Quantum free energy of scalar vibrations on a three-dimensional net with coordination 6 and 7 at T = 1/8

The infinite net has sites A, B and C in each cell (r₁,r₂,r₃). The bonds are A–A(1,0,0), A–A(0,0,1), A–B(0,−1,0), A–C, A–C(0,0,−1), B–B(1,0,0), B–B(0,0,1), B–C, B–C(0,0,−1), C–C(0,0,1) and their translates, where a bare letter means cell 0. Each site has one displacement u, with mass 1. Bonds have energy ½κ(u − u′)², with κ = 1 on every bond. With ħ and Boltzmann's constant 1, bound W, the excess of the quantum over the classical free energy per mode.

Bounds are rounded outwards (lower ones down, upper ones up), and the gaps between them come from the printed numbers.

W is the mean of g = T ln(sinh y/y), y = 4√x, over the eigenvalues x = ω² of D, the matrix of force constants. As a sum of T ln(1 + x/ν²) over Matsubara frequencies ν, g(x) has derivatives of alternating sign. The absolute entries of D map the site weights (4, 4, 3) to (54, 54, 40), at most 27/2 times as much, so x ≤ 27/2.

Summing the squares in a row of Dᵏ gives the diagonal of D²ᵏ.
At A and B, D²: 7² + 7×1² = 56; D⁴: 56² + 3×14² + 2×13² + 2×11² + 11×2² + 12×1² = 4360; D⁶: 482² + 164² + 2×163² + 2×145² + 2×103² + 2×42² + 6×40² + 3×34² + 2×21² + 2×18² + 6×17² + 2×14² + 4×6² + 2×4² + 22×3² + 10×2² + 12×1² = 396304.
At C, D²: 6² + 6×1² = 42; D⁴: 42² + 4×11² + 2×10² + 4×2² + 14×1² = 2478; D⁶: 316² + 4×103² + 2×85² + 4×34² + 12×17² + 2×12² + 2×4² + 16×3² + 14×2² + 14×1² = 165368.

For k = 0, 1, …, the moments mₖ = ⟨xᵏ⟩ begin 1, 20/3, 154/3, 1280/3, 11198/3, 101900/3, 957976/3, 9260768/3. The means of (27/2 − x)xᵏ begin 41/6, 116/3, 799/3, 6082/3, 49273/3, 417674/3.

A Gauss, Radau or Lobatto rule replaces the spectrum by a few weighted nodes with the same moments up to order K, fixing none, one or both ends of x's range as nodes. The others are the roots of a polynomial that is orthogonal under the weight which vanishes at those ends. The rule integrates a Hermite interpolant of g, whose remainder has one sign, so rules with a node at 0 give lower bounds and the others upper bounds.
K = 1: Lobatto gives (41/81) g(0) + (40/81) g(27/2), so W ≥ 0.698.
   Gauss gives g(20/3), so W ≤ 0.913.
K = 2: Radau gives (31/231) g(0) + (200/231) g(77/10), so W ≥ 0.865.
   Radau gives 0.8714 g(232/41) + (248/1929) g(27/2) ≈ 0.716 + 0.182, so W ≤ 0.898.
K = 3: Lobatto gives 0.09034 g(0) + 0.8490 g(799/116) + 0.06065 g(27/2) ≈ 0 + 0.7910 + 0.0858, so W ≥ 0.876.
   Gauss, from the roots of 31x² − 380x + 942, gives 0.39966 g(3.4499) + 0.60034 g(8.8082) ≈ 0.2363 + 0.6532, so W ≤ 0.890.
K = 4: Radau, from the roots of 471x² − 6710x + 21523, gives 0.04496 g(0) + 0.50785 g(4.8775) + 0.4472 g(9.369) ≈ 0 + 0.3785 + 0.5056, so W ≥ 0.8841.
   Radau, from the roots of 5847x² − 63994x + 134222, gives 0.29762 g(2.8283) + 0.67933 g(8.1165) + 0.02305 g(27/2) ≈ 0.1536 + 0.7022 + 0.0326, so W ≤ 0.8884.
K = 5: Lobatto, from the roots of 67111x² − 856150x + 2378403, gives 0.03182 g(0) + 0.39075 g(4.0880) + 0.5643 g(8.669) + 0.013134 g(27/2) ≈ 0 + 0.25907 + 0.60789 + 0.01858, so W ≥ 0.8855.
   Gauss, from the roots of 2903x³ − 54710x² + 296339x − 405760, gives 0.18463 g(2.0795) + 0.56555 g(6.6326) + 0.24982 g(10.134) ≈ 0.0767 + 0.5144 + 0.2965, so W ≤ 0.8876.
K = 6: Radau, from the roots of 40576x³ − 847225x² + 5317738x − 9442685, gives 0.01795623 g(0) + 0.2480611 g(3.01432) + 0.5650194 g(7.32294) + 0.1689633 g(10.5427) ≈ 0 + 0.13375 + 0.54732 + 0.20552, so W ≥ 0.88659.
   Radau, from the roots of 6131101x³ − 105301720x² + 513733813x − 621775820, gives 0.1488858 g(1.812808) + 0.4729585 g(5.932792) + 0.37201 g(9.4294) + 0.0061455 g(27/2) ≈ 0.055994 + 0.400433 + 0.422305 + 0.008693, so W ≤ 0.88743.

Gaps are relative to the last row's midpoint, W ≈ 0.887, and some odd K are skipped.
K | W ≥ | W ≤ | gap/W
6 | 0.88659 | 0.88743 | 0.095%
7 | 0.88681 | 0.88727 | 0.052%
8 | 0.88701 | 0.88723 | 0.025%
10 | 0.887112 | 0.887175 | 0.0071%
12 | 0.887139 | 0.887159 | 0.0023%
14 | 0.8871469 | 0.8871532 | 0.00071%
16 | 0.8871493 | 0.8871515 | 0.00025%
These rules and 16 exact moments took 0.1 s. The Wigner–Kirkwood series begins 20/9 − 1232/135 + 131072/1701 − 11466752/14175 ≈ −738.8, with growing terms. At K = 8, knowing only x ≤ 27 gives W ≤ 0.88726, and having no ceiling W ≤ 0.88727, which multiply the gap by 1.1 and 1.2.

Doubling the mass of every C changes the moments to 1, 17/3, 81/2, 1957/6, 67843/24, …, and K = 16 then gives 0.7857754 ≤ W′ ≤ 0.7857788. The reduced isotopic partition-function ratio r per C has ln r = 3(W − W′)/T, so 2.43289 ≤ ln r ≤ 2.43303, where Bigeleisen and Mayer's first-order formula gives 8.00.